Seven protons in the 0h11/2 shell with a 1/r repulsion: bounds on the lowest I = 3/2 level

Seven protons occupy one j = 11/2 orbit, a finite basis of 12 states. In MeV,
H = 2 n₀ + 1.75 n₂ + 1.58 n₄ + 1.48 n₆ + 1.44 n₈ + 1.48 n₁₀,
where n_J counts the pairs of angular momentum J = 0, 2, …, 10. The pair energies are the matrix elements of 1/r between oscillator orbitals, scaled and rounded. Bound E, the lowest of the two levels with total spin I = 3/2.

Bounds are rounded outwards (lower ones down, upper ones up), and the certificate's collected terms down. Gaps and percentages come from the printed numbers.

⟨H⟩ depends only on the mean n_J ≥ 0, so minimizing it under any conditions that every state obeys bounds E from below. There are 7·6/2 = 21 pairs, so E ≥ 21·1.44 = 30.24. Written as a sum over pairs, I² fixes X = 6 n₂ + 20 n₄ + 42 n₆ + 72 n₈ + 110 n₁₀ at I(I + 1) + 7·5·j(j + 1) = 15/4 + 5005/4 = 1255. These sum rules give 30.582, at n₆ = 257/30 and n₈ = 373/30.

The square of the rank-k multipole operator (k = 2, …, 11) can't be negative. Recoupled into pairs, it is G_k = 7 + 2 Σ R_k(J) n_J ≥ 0, with R_k(J) = −12{11/2 11/2 J; 11/2 11/2 k} (a 6j symbol). The five holes form pairs too. In a channel of w = 2J + 1 states, reordering the operators counts h_J = n_J + w(1 − 2·7/12) ≥ 0 of them, so n₀ ≥ 1/6, n₂ ≥ 5/6, n₄ ≥ 3/2, n₆ ≥ 13/6, n₈ ≥ 17/6 and n₁₀ ≥ 7/2. With v particles unpaired (the seniority), the quasi-spin Casimir gives n₀ = (7 − v)(7 − v)/24. The levels divide into 1 with v = 3 and 1 with v = 5, so n₀ ≤ 2/3.

Of these 17 inequalities the minimum violates seven. Each step imposes the violated one that raises the bound most. Only the closest runners-up are named, and bounds come from the unrounded minima.
1. G₂ = 7 + (10010 n₀ + 7562 n₂ + 2690 n₄ − 2590 n₆ − 5110 n₈ − 550 n₁₀)/5005 is −10.1 there. Imposing G₂ ≥ 0 gives E ≥ 31.217, at n₄ ≈ 1.375, n₆ ≈ 13.695 and n₁₀ ≈ 5.930. In its place, n₁₀ ≥ 7/2 would give 30.900, G₈ (which was −3.7) would give 30.771 and n₂ ≥ 5/6 would give 30.767.
2. G₉ = 7 − (646646 n₀ − 260338 n₂ + 35853 n₄ + 250705 n₆ + 53767 n₈ + 1859 n₁₀)/323323 is −3.81 there. Imposing G₉ ≥ 0 gives E ≥ 31.301, at n₄ ≈ 4.13, n₆ ≈ 7.38, n₈ ≈ 4.78 and n₁₀ ≈ 4.71. In its place, n₂ ≥ 5/6 would give 31.291, G₄ (which was −2.3) would give 31.268 and n₈ ≥ 17/6 would give 31.267.
3. Imposing n₂ ≥ 5/6 gives E ≥ 31.364, at n₂ = 5/6, n₄ ≈ 2.40, n₆ ≈ 8.55, n₈ ≈ 4.51 and n₁₀ ≈ 4.71. In its place, n₀ ≥ 1/6 would give 31.359.
4. Imposing n₀ ≥ 1/6 gives E ≥ 31.422, at n₀ = 1/6, n₂ = 5/6, n₄ ≈ 2.35, n₆ ≈ 8.00, n₈ ≈ 5.11 and n₁₀ ≈ 4.53.
Now all 17 hold. For a certificate, subtract the conditions with rounded multipliers, collect terms, and give all 21 pairs the lowest coefficient:
H ≥ H − 0.0673 G₂ − 0.0221 G₉ − 0.0751 h₂ − 0.35 h₀ + 0.000653 (X − 1255)
≥ −1.32440 + 1.55960 n₀ + 1.55934 n₂ + 1.55933 n₄ + 1.55938 n₆ + 1.55940 n₈ + 1.55935 n₁₀
≥ −1.32440 + 21·1.55933 ≥ 31.421. The unrounded certificate, which isn't printed, proves the stronger 31.422.
Leaving out one group at a time, the linear program falls to 31.288 without the even-rank G_k, to 31.301 without the hole pairs and to 31.396 without the odd-rank G_k, and can spare seniority.

Trial states in this sector bound E from above. The one of seniority 3, with n_J ≈ 0.67, 1.44, 2.73, 5.85, 4.97, 5.35, gives E ≤ 31.889. One of greatest G₂, with n_J ≈ 0.25, 2.18, 3.63, 4.59, 4.27, 6.08, gives E ≤ 31.989. The best I = 3/2 vector in 48 determinants (40 ms), with n_J ≈ 0.58, 1.75, 2.34, 5.70, 5.55, 5.08, gives E ≤ 31.868. The best vector's excess of 0.447 MeV over 31.421 comes from the certificate's terms (multiplier times value in the unrounded state), led by 0.0673·2.90 for G₂ (44%), 0.35·0.414 for h₀ (32%), 0.0751·0.921 for h₂ (15%) and 0.0221·1.62 for G₉ (8%). The other 1% is rounding and smaller terms.

For O of the form a†a†a† (T1) or a†a†a (T2), the three-body terms of O†O + OO† ≥ 0 cancel, which leaves 28 matrix conditions on the n_J, of size ≤ 6. Step 4 violates 14, above all T2 at rank 9/2. That one implies 140 n₀ + 183 n₂ + 124 n₄ − 52 n₆ − 58 n₈ + 17 n₁₀ ≥ 0, where step 4 has −168, and this cut alone gives 31.460. With all 28, a minimum (uncertified) has n_J ≈ 0.17, 1.10, 3.26, 5.95, 5.92, 4.61.
conditions | E ≥ | gap | time
sum rules | 30.582 | 230% | <1 ms
linear program | 31.422 | 80% | <1 ms
+ T1 | 31.513 | 63% | 10 ms
+ T2 | 31.551 | 57% | 30 ms
Gaps to the upper bound are shares of the 0.56 MeV spread of the pair energies. So 31.551 ≤ E ≤ 31.868 MeV, with the lower bound from the T2 row, whose own certificate isn't printed.

Nearby spins have these numbers of levels, two lower bounds and upper bound.
I | levels | linear program | + T1, T2 | E ≤
1/2 | 1 | 31.424 | 31.556 | 31.891
3/2 | 2 | 31.422 | 31.551 | 31.868
5/2 | 3 | 31.419 | 31.547 | 31.621
7/2 | 4 | 31.414 | 31.542 | 31.603
9/2 | 4 | 31.408 | 31.535 | 31.667
11/2 | 5 | 31.401 | 31.527 | 31.560
13/2 | 4 | 31.393 | 31.518 | 31.578
15/2 | 5 | 31.383 | 31.507 | 31.571
A further trial vector, of unrestricted spin, puts the ground state at or below 31.356. Run on all 17 possible spins, listed or not, the linear program leaves 21/2 ≤ I ≤ 35/2 for it, the least bound among the rest being 31.363 at I = 19/2. Adding T1 and T2 proves that I = 35/2, the least bound among the rest being 31.370 at I = 31/2.